Free energy of the Ising model with four-spin terms on the pyrochlore lattice

The infinite pyrochlore lattice has sites A, B, C and D in each cell (x,y,z). The bonds are A–B, A–B(−1,0,0), A–C, A–C(0,−1,0), A–D, A–D(0,0,−1), B–C, B–C(1,−1,0), B–D, B–D(1,0,−1), C–D, C–D(0,1,−1) and their translates, where a bare letter means cell 0. Each site has a spin + or −, and δᵢⱼ is 1 for equal spins and 0 otherwise. Likewise tᵢⱼₖₗ = 1 marks four spins whose product is +. The Boltzmann weight has a factor (4/5)^δᵢⱼ for each bond and (1/2)^(tᵢⱼₖₗ) for each set of four sites that form a ring of bonds. Z sums these weights on a box of N sites with free boundaries. Bound p = lim (ln Z)/N, which is −βf per site.

Bounds are rounded outwards (lower ones down, upper ones up), and the gaps between them come from the printed numbers.

The best product state found is uniform. By Gibbs–Bogoliubov, p is at least any state's entropy plus its mean log weight, here ln 2 + (3/2) ln(4/5) + (1/4) ln(1/2), so p ≥ 0.1851.

Order the sites by z, then y, then x, then letter, and write the weight as a product of one factor W per site, which depends on that site and on a few earlier ones, its shield. Summing over the last site turns its W into a number R(shield), and so on backwards, so each site multiplies Z by between min R and max R. Moving a positive factor from some sites in one W to their translates in another leaves p unchanged, and can make R more even. Each site is numbered 0, and its shield 1, 2, … is the first k of its list.
A: B(−1,0,0), C(0,−1,0), D(0,0,−1), D(0,1,−1), C(1,−1,0), D(1,0,−1), D(1,1,−1), D(−1,0,0), D(1,−1,0), D(0,−1,0)
B: A, C(1,−1,0), D(1,0,−1), D(0,1,−1), D(1,1,−1), C(2,−1,0), D(2,0,−1), D(1,−1,0), D(−1,0,0), D(0,−1,0)
C: B, A, D(0,1,−1), D(0,2,−1), D(−1,2,−1), D(1,1,−1), C(−1,0,0), D(−1,1,−1), D(−1,0,0), D(1,−1,0)
D: C, B, A, D(−1,0,0), D(1,−1,0), D(0,−1,0), D(1,1,−1), D(2,−1,0), D(0,1,−1), D(−1,−1,0)
Shield states are listed up to reversing all spins.

With nothing moved, only the sites that interact with site 0 matter.
A: W = (4/5)^(δ₀₁ + δ₀₂ + δ₀₃) · (1/2)^(t₀₁₂₃), so R(+++) = 32/125 + 1 = 157/125, R(++−) = R(+−+) = R(+−−) = 16/25 + 2/5 = 26/25.
B: W = (4/5)^(δ₀₁ + δ₀₂ + δ₀₃), so R(+++) = 64/125 + 1 = 189/125, R(++−) = R(+−+) = R(+−−) = 16/25 + 4/5 = 36/25.
C: W = (4/5)^(δ₀₁ + δ₀₂ + δ₀₃), so R(+++) = 64/125 + 1 = 189/125, R(++−) = R(+−+) = R(+−−) = 16/25 + 4/5 = 36/25.
D: W = (4/5)^(δ₀₁ + δ₀₂ + δ₀₃) · (1/2)^(t₀₁₂₃), so R(+++) = 32/125 + 1 = 157/125, R(++−) = R(+−+) = R(+−−) = 16/25 + 2/5 = 26/25.
Hence 26/25 × 36/25 × 36/25 × 26/25 ≤ e^(4p) ≤ 157/125 × 189/125 × 189/125 × 157/125, and 0.201 ≤ p ≤ 0.321.

At k = 3, move factors from 1,2 of A to 0,2 of B; 1,3 of A to 0,3 of B; 2,3 of A to 0,3 of C; 2,3 of D to 0,1 of B; 1,2 of D to 0,1 of C and 1,3 of D to 0,2 of C.
A: W = (4/5)^(δ₀₁ + δ₀₂ + δ₀₃) · (1/2)^(t₀₁₂₃) · (61/67)^(δ₁₂ + δ₁₃ + δ₂₃), so R(+++) = 0.19320 + 0.75468 = 0.94788, R(++−) = R(+−+) = R(+−−) = 0.58269 + 0.36418 = 0.94687.
B: W = (4/5)^(δ₀₁ + δ₀₂ + δ₀₃) · (67/61)^(δ₀₁ + δ₀₂ + δ₀₃), so R(+++) = 0.6784 + 1 = 1.6784, R(++−) = R(+−+) = R(+−−) = 0.7721 + 0.8787 = 1.6508.
C: W = (4/5)^(δ₀₁ + δ₀₂ + δ₀₃) · (67/61)^(δ₀₁ + δ₀₂ + δ₀₃), so R(+++) = 0.6784 + 1 = 1.6784, R(++−) = R(+−+) = R(+−−) = 0.7721 + 0.8787 = 1.6508.
D: W = (4/5)^(δ₀₁ + δ₀₂ + δ₀₃) · (1/2)^(t₀₁₂₃) · (61/67)^(δ₁₂ + δ₁₃ + δ₂₃), so R(+++) = 0.19320 + 0.75468 = 0.94788, R(++−) = R(+−+) = R(+−−) = 0.58269 + 0.36418 = 0.94687.
Hence, rounding outwards, 0.94686 × 1.6507 × 1.6507 × 0.94686 ≤ e^(4p) ≤ 0.94789 × 1.6785 × 1.6785 × 0.94789, and 0.2232 ≤ p ≤ 0.2322.

At k = 4, move factors from 1,2 of A to 0,2 of B; 1,3 of A to 0,3 of B; 2,3 of A to 0,3 of C; 1,2 of C to 0,1 of B; 1,3 of C to 0,4 of B; 2,3 of D to 0,1 of B; 1,2 of D to 0,1 of C and 1,3 of D to 0,2 of C.
A: W = (4/5)^(δ₀₁ + δ₀₂ + δ₀₃) · (1/2)^(t₀₁₂₃) · (61/67)^(δ₁₂ + δ₁₃ + δ₂₃), so R(++++) = R(+++−) = 0.19320 + 0.75468 = 0.94788, and otherwise R = 0.94687.
B: W = (4/5)^(δ₀₁ + δ₀₂ + δ₀₃) · (67/61)^(δ₀₁ + δ₀₂ + δ₀₃) · (118/117)^(δ₀₁ + δ₀₄), so R(++++) = 0.6901 + 1 = 1.6901, R(+++−) = 0.68423 + 1.00855 ≈ 1.6928, R(++−+) = R(+−++) = 0.7853 + 0.8787 = 1.6640, R(++−−) = R(+−+−) = R(+−−−) = 0.7787 + 0.8862 = 1.6649, R(+−−+) = 0.8938 + 0.7721 = 1.6659.
C: W = (4/5)^(δ₀₁ + δ₀₂ + δ₀₃) · (67/61)^(δ₀₁ + δ₀₂ + δ₀₃) · (117/118)^(δ₁₂ + δ₁₃), so R(++++) = R(+++−) = 0.6670 + 0.9831 = 1.6501, R(+−−+) = R(+−−−) = 0.8787 + 0.7721 = 1.6508, and otherwise R = 1.6368.
D: W = (4/5)^(δ₀₁ + δ₀₂ + δ₀₃) · (1/2)^(t₀₁₂₃) · (61/67)^(δ₁₂ + δ₁₃ + δ₂₃), so R(++++) = R(+++−) = 0.19320 + 0.75468 = 0.94788, and otherwise R = 0.94687.
Hence, rounding outwards, 0.94686 × 1.6640 × 1.6367 × 0.94686 ≤ e^(4p) ≤ 0.94789 × 1.6928 × 1.6508 × 0.94789, and 0.2231 ≤ p ≤ 0.2302.

Next, arbitrary moved factors are optimized for each side separately, the lower one by a local search. The upper bound is then the Markov entropy decomposition, which replaces the entropy per site by that of a site given its shield. Gaps are relative to Δ = p − 0.1851, the gain over uniformly random states, which is 0.0403 at the midpoint of the best bounds.
k | shield states | p ≥ | p ≤ | gap/Δ | time
3 | 16 | 0.2234 | 0.2271 | 9.2% | 0.08 s
4 | 32 | 0.2241 | 0.2266 | 6.2% | 0.09 s
5 | 64 | 0.2243 | 0.2264 | 5.2% | 0.1 s
6 | 128 | 0.22500 | 0.22576 | 1.9% | 0.1 s
7 | 256 | 0.22527 | 0.22549 | 0.55% | 0.2 s
8 | 512 | 0.22532 | 0.22545 | 0.32% | 0.3 s
9 | 1,024 | 0.22533 | 0.22545 | 0.30% | 0.6 s
10 | 2,048 | 0.225340 | 0.225438 | 0.24% | 1 s

At k = 8, the upper bound is 0.321 with nothing moved, no better with one-site factors, 0.22590 with pairs, no better with triples and 0.22545 with four-site factors, as with all factors.

The local distribution that attains the k = 10 upper bound has, uncertified, ⟨δᵢⱼ⟩ = 0.470 and ⟨tᵢⱼₖₗ⟩ = 0.348, against 0.500 and 0.500 in the product state. With the weight (1/2)^(tᵢⱼₖₗ) changed to w^(tᵢⱼₖₗ), the bounds on p are these.
w | product state ≥ | k = 8 ≥ | k = 8 ≤
1/5 | −0.044 | 0.108430 | 0.108460
1/3 | 0.083 | 0.163778 | 0.163854
2/5 | 0.129 | 0.189310 | 0.189410
1/2 | 0.185 | 0.22532 | 0.22545
3/5 | 0.230 | 0.25891 | 0.25907
2/3 | 0.257 | 0.28012 | 0.28028
4/5 | 0.302 | 0.32001 | 0.32018